How much frustration a ferromagnet on a modulated checkerboard lattice survives, J = (−1, −0.25, −0.5, J₄)

Spins 1/2 sit on an infinite checkerboard lattice with a periodic pattern of couplings. Its 2D cell has eight sites (A1 to A8), and A4(0,1) is A4 shifted by (0,1) cells. Each cell's 24 bonds form four symmetry classes:
class 1, J₁ = −1: A1–A4(0,1), A2–A5, A3–A6(0,1), A7–A8 (making dimers)
class 2, J₂ = −0.25: A1–A5, A1–A7(−1,1), A2–A3, A2–A4, A3–A8, A4–A8, A5–A6(−1,1), A6–A7 (making squares)
class 3, J₃ = −0.5: A1–A3, A2–A7(−1,0), A4–A6, A5–A8(−1,0) (making dimers)
class 4, J₄ > 0: A1–A2, A1–A2(0,1), A3–A5, A3–A5(1,0), A4–A7, A4–A7(−1,0), A6–A8, A6–A8(0,−1) (making chains)
H = Σ J Sᵢ·Sⱼ counts each bond once, with ħ = 1. Bound J₄*, the largest J₄ at which the fully polarized state is a ground state.

Bounds are rounded outwards (lower ones down, upper ones up). Gaps and percentages come from the printed bounds.

Let p₁, p₂, p₃, p₄ average the singlet projector Π = 1/4 − S·S by class. A cell's energy exceeds the polarized state's by 4p₁ + 2p₂ + 2p₃ − 8J₄p₄. Three spins obey aΠ₁₂ + bΠ₂₃ ≥ Π₁₃/(1/a + 1/b) for a, b > 0, like conductances in series. The path A1–A5–A2 spans a class-4 bond. Sharing each ferromagnetic coupling among that path's symmetry copies gives 1/2 to its one class-1 bond and 1/4 to its one class-2 bond. So J₄* ≥ 1/(2 + 4) = 1/6.

To test magnons of long wavelength, tilt the spins by small angles proportional to u = 0, 0, 0, 0, 0, 0, 1, 1 on A1, A2, A3, A4, A5, A6, A7, A8, growing by 1 and 0 per cell along the axes. A bond's Π is then proportional to (Δu)², and by class Σ(Δu)² is 0, 4 × 1² = 4, 0 and 4 × 1² = 4. So J₄* ≤ (0.25 × 4)/4 = 1/4 = 0.25.

Each of these optimized states lies below the polarized one for J₄ over its entry, by interval arithmetic.
state | J₄* ≤
two magnons over 3000 nearby relative positions, with Bloch phases (0°, 0°) per cell | 0.232
three magnons over 9000 nearby relative positions, with Bloch phases (0°, 0°) per cell | 0.228
four magnons over 12000 nearby relative positions, with Bloch phases (0°, 0°) per cell | 0.222
eight unentangled spins, repeated by (1,0) (0,1), with p₄ = 0.50 | 0.251
one 16-site cluster, repeated by (1,0) (0,2), with p₄ = 0.55 | 0.232
one 16-site cluster joined by four 4-site gates, repeated by (1,0) (0,2), with p₄ = 0.58 | 0.224

Spread the coefficients of 4p₁ + 2p₂ + 2p₃ − 8J₄p₄ over a cluster to make an operator W, perhaps with added terms whose weights cancel over equivalent places. If W ≥ 0, then summing its symmetry copies shows that no state lies below the polarized one, so J₄* ≥ J₄. Here are six of 50 clusters tried with tuned weights, each the best trade-off of bound and simplicity in its size range, except V, picked as a weaker contrast:
I, A1 with five of its six neighbours: A1, A3, A5, A2, A4(0,1), A2(0,1)
II, A1 with its six neighbours and one further site: A1, A3, A5, A2, A4(0,1), A7(−1,1), A2(0,1), A8(−1,1)
III, A1 with its six neighbours and four further sites: A1, A3, A5, A2, A4(0,1), A7(−1,1), A2(0,1), A6(0,1), A8(0,1), A7(0,1), A8
IV, a square with its eight neighbours: A1, A3, A6(0,1), A4(0,1), A2, A5, A7(0,1), A8(0,1), A8, A2(0,1), A5(1,0), A7(−1,1)
V, a class-2 square with its eight neighbours: A1, A5, A6(−1,1), A7(−1,1), A2, A3(−1,0), A4(0,1), A8(−1,1), A3, A2(0,1), A8(−1,0), A4(−1,1)
VI, a class-1 bond with its eight neighbours and four further sites: A1, A4(0,1), A3, A6(0,1), A5, A8(0,1), A2, A7(0,1), A2(0,1), A7(−1,1), A8, A5(1,0), A8(−1,0), A5(1,1)
The table has the best J₄ at which a search by Newton's method certified each, to 0.001, with the number of free weights in brackets.
cluster | sites | equal weights | tuned weights | added pair terms | added four-site terms | gap relative to 0.222 | seconds
I | 6 | 0.187 | 0.196 (5) | none free | none free | 12% | 0.3
II | 8 | 0.193 | 0.205 (9) | 0.207 (13) | 0.208 (28) | 6.3% | 1
III | 11 | 0.202 | 0.210 (17) | 0.211 (38) | not run | 5.0% | 21
IV | 12 | 0.209 | 0.212 (4) | none free | not run | 4.5% | 4
V | 12 | 0.209 | 0.210 (2) | none free | not run | 5.4% | 1
VI | 14 | 0.203 | 0.213 (11) | 0.213 (24) | not run | 4.1% | 31

At J₄ = 0.21, number the sites of IV from 1 to 12 and share out these weights evenly:
Π, class 1, total 4: 3.03 over 1–4, 2–3; 0.97 over 5–6, 7–8
Π, class 2, total 2: 0.98 over 1–6, 2–5, 3–7, 4–8; 1.02 over 1–12, 2–9, 3–11, 4–10
Π, class 3, total 2: 1.78 over 1–2, 3–4; 0.22 over 9–11, 10–12
Π, class 4, total −1.68: −0.82 over 1–5, 2–6, 3–8, 4–7; −0.86 over 1–10, 2–11, 3–9, 4–12
Interval Cholesky factorization proves W ≥ 0.0031 outside the polarized multiplet, where it vanishes, so J₄* ≥ 0.21. The table's 0.212 comes from a separate certificate at that J₄, with the weights tuned to seven decimals.

The best lower bound is the table's entry for VI with tuned weights, whose certificate isn't printed. So 0.213 ≤ J₄* ≤ 0.222. Cluster VI closes 84% of the distance from 1/6 to 0.222. The softest single magnon found would put the threshold at 0.250, which the state of four magnons proves too high by at least 0.028.